Order of two Bloch levels at X in a rectangular lattice with plane group pm

A particle in the infinite continuum has H = −∇² + V, with

V = −0.3 C₁ + 0.4 C₂ + 0.4 C₃
C₁ = sin y
C₂ = cos x cos y
C₃ = cos x sin y

The coordinates are the phases bᵢ·r of the cell's reciprocal basis, so ∇² = ∂x² + 2∂y², with energies in units of ħ²b₁²/2m. Reciprocal vectors G = (h, j) have integer entries, and |G|² = h² + 2j².

At Bloch vector k = (1/2, 0), sector A is odd under (x, y) → (−x, y). Sector B is even under (−x, y). Bound their lowest levels, E_A and E_B, and Δ = E_B − E_A.

Bounds are rounded outwards (lower ones down, upper ones up). Percentages, and bounds on Δ for this V, come from the printed numbers.

Term by term V ≥ −(0.3×1 + 0.4×1 + 0.4×1) = −1.1, and subdividing the cell proves V ≥ v = −0.807.

Sector A has symmetrized waves of kinetic energy 0.25, 2.25, 2.25, …, of which ten are needed.

function | kinetic energy t | mean square
f₁ = sin(x/2) | 0.25 | 1/2
f₂ = sin(3x/2) | 2.25 | 1/2
f₃ = sin(x/2) sin y | 2.25 | 1/4
f₄ = sin(x/2) cos y | 2.25 | 1/4
f₅ = sin(3x/2) sin y | 4.25 | 1/4
f₆ = sin(3x/2) cos y | 4.25 | 1/4
f₇ = sin(x/2) sin 2y | 8.25 | 1/4
f₈ = sin(x/2) cos 2y | 8.25 | 1/4
f₉ = sin(3x/2) sin 2y | 10.25 | 1/4
f₁₀ = sin(3x/2) cos 2y | 10.25 | 1/4

C₁f₁ = f₃
C₂f₁ = −(1/2) f₄ + (1/2) f₆
C₃f₁ = −(1/2) f₃ + (1/2) f₅
Vf₁ = −0.5 f₃ − 0.2 f₄ + 0.2 f₅ + 0.2 f₆
C₁f₃ = (1/2) f₁ − (1/2) f₈
C₂f₃ = −(1/4) f₇ + (1/4) f₉
C₃f₃ = −(1/4) f₁ + (1/4) f₂ + (1/4) f₈ − (1/4) f₁₀
Vf₃ = −0.25 f₁ + 0.1 f₂ − 0.1 f₇ + 0.25 f₈ + 0.1 f₉ − 0.1 f₁₀

So f₁ has energy θ = 0.25, and squared couplings (after normalization) w₃ = 0.5²/2 = 0.125, w₄ = 0.2²/2 = 0.02, w₅ = 0.2²/2 = 0.02 and w₆ = 0.2²/2 = 0.02. Orthogonal to f₁ and f₃, H ≥ t + v ≥ 2.25 − 0.807 = 1.443. So E = 0.161 is a lower bound if the Schur complement of H − E on f₁ and f₃ is nonnegative. Each other function lowers that by at most the product of its couplings over t + v − E, which leaves 1/2 × [[a, b], [b, c]], with
a = 0.089 − 0.02/1.282 − 0.04/3.282 ≥ 0.0612
c = 1.0445 − 0.01/1.282 − 0.03625/7.282 − 0.01/9.282 ≥ 1.0306
b = −0.25
As a > 0 and ac ≥ b², E_A ≥ 0.161. From above, f₁ + u f₃ has energy (0.25 − 0.5 u + 1.125 u²)/(1 + 0.5 u²), and u = 0.24 gives E_A ≤ 0.190.

Sector B starts at t = 0.25, 2.25, 2.25, …, of which ten are needed.

function | t | mean square
g₁ = cos(x/2) | 0.25 | 1/2
g₂ = cos(3x/2) | 2.25 | 1/2
g₃ = cos(x/2) cos y | 2.25 | 1/4
g₄ = cos(x/2) sin y | 2.25 | 1/4
g₅ = cos(3x/2) cos y | 4.25 | 1/4
g₆ = cos(3x/2) sin y | 4.25 | 1/4
g₇ = cos(x/2) cos 2y | 8.25 | 1/4
g₈ = cos(x/2) sin 2y | 8.25 | 1/4
g₉ = cos(3x/2) cos 2y | 10.25 | 1/4
g₁₀ = cos(3x/2) sin 2y | 10.25 | 1/4

C₁g₁ = g₄
C₂g₁ = (1/2) g₃ + (1/2) g₅
C₃g₁ = (1/2) g₄ + (1/2) g₆
Vg₁ = 0.2 g₃ − 0.1 g₄ + 0.2 g₅ + 0.2 g₆
C₁g₃ = (1/2) g₈
C₂g₃ = (1/4) g₁ + (1/4) g₂ + (1/4) g₇ + (1/4) g₉
C₃g₃ = (1/4) g₈ + (1/4) g₁₀
Vg₃ = 0.1 g₁ + 0.1 g₂ + 0.1 g₇ − 0.05 g₈ + 0.1 g₉ + 0.1 g₁₀

Here θ = 0.25, and w₃ = 0.2²/2 = 0.02, w₄ = 0.1²/2 = 0.005, w₅ = 0.2²/2 = 0.02 and w₆ = 0.2²/2 = 0.02. Keeping g₁ and g₃, with E = 0.2235 below 2.25 − 0.807:
a = 0.0265 − 0.005/1.2195 − 0.04/3.2195 ≥ 0.00997
c = 1.01325 − 0.01/1.2195 − 0.00625/7.2195 − 0.01/9.2195 ≥ 1.00309
b = 0.1
As a > 0 and ac ≥ b², E_B ≥ 0.2235. From above, g₁ + u g₃ has energy (0.25 + 0.2 u + 1.125 u²)/(1 + 0.5 u²), and u = −0.1 gives E_B ≤ 0.2401.

So far 0.0335 ≤ Δ ≤ 0.0791, which already puts A lower. Now let P project on a sector's n functions of least kinetic energy, listed above or not. Ritz's upper bound ignores the rest. Schur's lower bound keeps the couplings to them, but lowers V to −0.807 among them. Aronszajn's lowers W = V + 0.807 ≥ 0 to WP(PWP)⁻¹PW, and also bounds the second level, which Temple's inequality needs.

sector | n | Ritz (upper) | Schur | Aronszajn | Temple | (upper − best lower)/splitting | time
A | 1 | 0.25 | 0.12 | 0.14 | 0.09 | 188% | 5 ms
A | 4 | 0.180 | 0.166 | 0.167 | 0.156 | 22% | 3 ms
A | 11 | 0.16930 | 0.16917 | 0.16917 | 0.16870 | 0.22% | 3 ms
A | 25 | 0.16918582 | 0.16918580 | 0.16918580 | 0.16918566 | 3.4×10⁻⁵% | 4 ms
B | 1 | 0.250 | 0.217 | 0.218 | 0.195 | 55% | 3 ms
B | 4 | 0.238 | 0.225 | 0.225 | 0.215 | 22% | 3 ms
B | 11 | 0.227671 | 0.227639 | 0.227639 | 0.227504 | 0.055% | 3 ms
B | 25 | 0.22764188 | 0.22764187 | 0.22764187 | 0.22764182 | 1.7×10⁻⁵% | 4 ms

Hence 0.05845605 ≤ Δ ≤ 0.05845608, and A is lower. Among all the levels at this k (uncertified), E_A is band 1 and E_B is band 2.

First-order perturbation theory gives Δ = 0, missing the splitting. Second order gives 0.25 − 0.145/2 − 0.04/4 ≈ 0.16750 for A, which is provably too low, by about 2.9% of |Δ|. For B it gives 0.25 − 0.025/2 − 0.04/4 ≈ 0.22750, which is provably too low, by about 0.24% of |Δ|.

By Hellmann–Feynman, ⟨C⟩ is a level's slope in that term's amplitude. Every term has mean 0 in f₁ and g₁. The means in the converged states are uncertified, and the last column is proved.

term | mean in state A | in state B | Δ without the term
C₁ | 0.24 | 0.05 | [−0.000001, 0.000001]
C₂ | −0.07 | −0.07 | [0.0586, 0.0587]
C₃ | −0.15 | −0.0003 | [−0.000001, 0.000001]